Completing the square for a sextic-plus-octic potential in three dimensions

(a) A particle in three dimensions has H = −∇² + V with V = r⁸/2 + r⁶/4 (ħ²/2m = 1). E₀ is its lowest energy. Bound E₀ from below by factorizing H, and from above by a trial state.
(b) As in (a), with V = r⁸/2 + 4r⁶.
(c) As in (a), with V = r⁸/2 + 9r⁶.

Bounds are rounded outwards (lower ones down, upper ones up). Gaps, and the percentages by which bounds miss, come from the rounded numbers as printed.

(a) The ground state has no node, so work among radial states. Here ∇²ψ = ψ″ + 2ψ′/r, with weight r².

For real W(r), integrating ‖ψ′ + Wψ‖² by parts gives H = A†A + U, with A = d/dr + W and U = V + div W − W², where div W = W′ + 2W/r (it is enough to treat ψ that vanish near r = 0). As A†A ≥ 0, E₀ ≥ inf U, and a number lies under U if the difference can be written with no negative term.

With W = ar, U = r⁸/2 + r⁶/4 − a²r² + 3a, and inf U is largest near a = 1.56. For W = 3r/2,
  div W = 9/2 and W² = 9r²/4
  U = r⁸/2 + r⁶/4 − 9r²/4 + 9/2
  U − 17/6 = r⁸/2 + r⁶/4 − 9r²/4 + 5/3 = (r² − 1)²(r⁴/2 + 13r²/12 + 5/3) + r⁶/6 ≥ 0
so E₀ ≥ 17/6 > 2.83.

Upper bound. The mean energy of any trial state is at least E₀. The state ψ = e^(−ar²/2) has ⟨rⁿ⁺²⟩/⟨rⁿ⟩ = (n + 3)/(2a), and kinetic energy 3a/2. So ⟨H⟩ = 3a/2 + 945/(32a⁴) + 105/(32a³), which has a minimum near a = 2.49, and a = 5/2 gives E₀ ≤ 15/4 + 189/250 + 21/100 = 1179/250 < 4.72.

A more flexible state does better. Take ψ = (1 + 3r²/2)φ with φ = e^(−15r²/8), so that ψ′/φ = −45r³/8 − 3r/4. Averaging over the normalized φ², ⟨rⁿ⁺²⟩/⟨rⁿ⟩ = 2(n + 3)/15, so ⟨r²⟩ = 2/5, ⟨r⁴⟩ = 4/15, ⟨r⁶⟩ = 56/225, ⟨r⁸⟩ = 112/375, ⟨r¹⁰⟩ = 2464/5625 and ⟨r¹²⟩ = 64064/84375. Then
  norm = ⟨9r⁴/4 + 3r² + 1⟩ = 3/5 + 6/5 + 1 = 14/5
  kinetic = ⟨2025r⁶/64 + 135r⁴/16 + 9r²/16⟩ = 63/8 + 9/4 + 9/40 = 207/20
  potential = ⟨9r¹²/8 + 33r¹⁰/16 + 5r⁸/4 + r⁶/4⟩ = 8008/9375 + 1694/1875 + 28/75 + 14/225 = 61684/28125
and E₀ ≤ (207/20 + 61684/28125)/(14/5) < 4.48.

So 2.83 ≤ E₀ ≤ 4.48, a gap of 38% of the zero-point energy. Numerically (uncertified) E₀ ≈ 4.383. On the same scale the lower bound misses it by 35%, and the upper bounds 4.72 and 4.48 by 7.7% and 2.2%. In the numerical state, ⟨A†A⟩ makes up 33% of E₀ − 17/6 and ⟨U − 17/6⟩ the other 67%.

(b) With W = ar, U = r⁸/2 + 4r⁶ − a²r² + 3a, and inf U is largest near a = 2.34. For W = 2r,
  div W = 6 and W² = 4r²
  U = r⁸/2 + 4r⁶ − 4r² + 6
  U − 9/2 = r⁸/2 + 4r⁶ − 4r² + 3/2 = (r² − 3/5)²(r⁴/2 + 23r²/5 + 97/225) + (2209/450)(r² − 123/235)² ≥ 0
so E₀ ≥ 9/2 = 4.5.

With W = br³ + ar, U = r⁸/2 + (4 − b²)r⁶ − 2abr⁴ + (5b − a²)r² + 3a, and inf U is largest near a = 2.01 and b = 1.25. For W = 4r³/3 + 2r,
  div W = 20r²/3 + 6 and W² = 16r⁶/9 + 16r⁴/3 + 4r²
  U = r⁸/2 + 20r⁶/9 − 16r⁴/3 + 8r²/3 + 6
  U − 6 = r⁸/2 + 20r⁶/9 − 16r⁴/3 + 8r²/3 = r²(r² − 1)²(r²/2 + 37/24) + (121/72)r²(r² − 9/11)² ≥ 0
so E₀ ≥ 6.

Upper bound. The state ψ = e^(−ar²/2) has ⟨rⁿ⁺²⟩/⟨rⁿ⟩ = (n + 3)/(2a), and kinetic energy 3a/2. So ⟨H⟩ = 3a/2 + 945/(32a⁴) + 105/(2a³), which has a minimum near a = 3.37, and a = 3 gives E₀ ≤ 9/2 + 35/96 + 35/18 = 1961/288 < 6.81.

A more flexible state does better. Take ψ = (1 + 5r²/2)φ with φ = e^(−5r²/2), so that ψ′/φ = −25r³/2. Averaging over the normalized φ², ⟨rⁿ⁺²⟩/⟨rⁿ⟩ = (n + 3)/10, so ⟨r²⟩ = 3/10, ⟨r⁴⟩ = 3/20, ⟨r⁶⟩ = 21/200, ⟨r⁸⟩ = 189/2000, ⟨r¹⁰⟩ = 2079/20000 and ⟨r¹²⟩ = 27027/200000. Then
  norm = ⟨25r⁴/4 + 5r² + 1⟩ = 15/16 + 3/2 + 1 = 55/16
  kinetic = ⟨625r⁶/4⟩ = 525/32
  potential = ⟨25r¹²/8 + 55r¹⁰/2 + 41r⁸/2 + 4r⁶⟩ = 27027/64000 + 22869/8000 + 7749/4000 + 21/50 = 360843/64000
and E₀ ≤ (525/32 + 360843/64000)/(55/16) < 6.42.

So 6.00 ≤ E₀ ≤ 6.42, a gap of 6.6% of the zero-point energy. Numerically (uncertified) E₀ ≈ 6.342. On the same scale the lower bounds 4.50 and 6.00 miss it by 29% and 5.4%, and the upper bounds 6.81 and 6.42 by 7.4% and 1.2%. In the numerical state, and for the last W, ⟨A†A⟩ makes up 4% of E₀ − 6 and ⟨U − 6⟩ the other 96%.

(c) With W = ar, U = r⁸/2 + 9r⁶ − a²r² + 3a, and inf U is largest near a = 2.82. For W = 3r,
  div W = 9 and W² = 9r²
  U = r⁸/2 + 9r⁶ − 9r² + 9
  U − 11/2 = r⁸/2 + 9r⁶ − 9r² + 7/2 = (r² − 1/2)²(r⁴/2 + 19r²/2 + 11/8) + 8(r² − 5/8)² + 1/32 ≥ 0
so E₀ ≥ 11/2 = 5.5.

With W = br³ + ar, U = r⁸/2 + (9 − b²)r⁶ − 2abr⁴ + (5b − a²)r² + 3a, and inf U is largest near a = 2.43 and b = 1.79. For W = 11r³/6 + 29r/12,
  div W = 55r²/6 + 29/4 and W² = 121r⁶/36 + 319r⁴/36 + 841r²/144
  U = r⁸/2 + 203r⁶/36 − 319r⁴/36 + 479r²/144 + 29/4
  U − 29/4 = r⁸/2 + 203r⁶/36 − 319r⁴/36 + 479r²/144 = r²(r² − 2/3)²(r²/2 + 451/95) + (5329/3420)r²(r² − 129/146)² ≥ 0
so E₀ ≥ 29/4 = 7.25.

Upper bound. The state ψ = e^(−ar²/2) has ⟨rⁿ⁺²⟩/⟨rⁿ⟩ = (n + 3)/(2a), and kinetic energy 3a/2. So ⟨H⟩ = 3a/2 + 945/(32a⁴) + 945/(8a³), which has a minimum near a = 4.00, and a = 4 gives E₀ ≤ 6 + 945/8192 + 945/512 = 65217/8192 < 7.97.

A more flexible state does better. Take ψ = (1 + 12r²/5)φ with φ = e^(−3r²), so that ψ′/φ = −72r³/5 − 6r/5. Averaging over the normalized φ², ⟨rⁿ⁺²⟩/⟨rⁿ⟩ = (n + 3)/12, so ⟨r²⟩ = 1/4, ⟨r⁴⟩ = 5/48, ⟨r⁶⟩ = 35/576, ⟨r⁸⟩ = 35/768, ⟨r¹⁰⟩ = 385/9216 and ⟨r¹²⟩ = 5005/110592. Then
  norm = ⟨144r⁴/25 + 24r²/5 + 1⟩ = 3/5 + 6/5 + 1 = 14/5
  kinetic = ⟨5184r⁶/25 + 864r⁴/25 + 36r²/25⟩ = 63/5 + 18/5 + 9/25 = 414/25
  potential = ⟨72r¹²/25 + 1356r¹⁰/25 + 437r⁸/10 + 9r⁶⟩ = 1001/7680 + 8701/3840 + 3059/1536 + 35/64 = 18949/3840
and E₀ ≤ (414/25 + 18949/3840)/(14/5) < 7.68.

So 7.25 ≤ E₀ ≤ 7.68, a gap of 5.6% of the zero-point energy. Numerically (uncertified) E₀ ≈ 7.612. On the same scale the lower bounds 5.50 and 7.25 miss it by 28% and 4.8%, and the upper bounds 7.97 and 7.68 by 4.7% and 0.89%. In the numerical state, and for the last W, ⟨A†A⟩ makes up 4% of E₀ − 29/4 and ⟨U − 29/4⟩ the other 96%.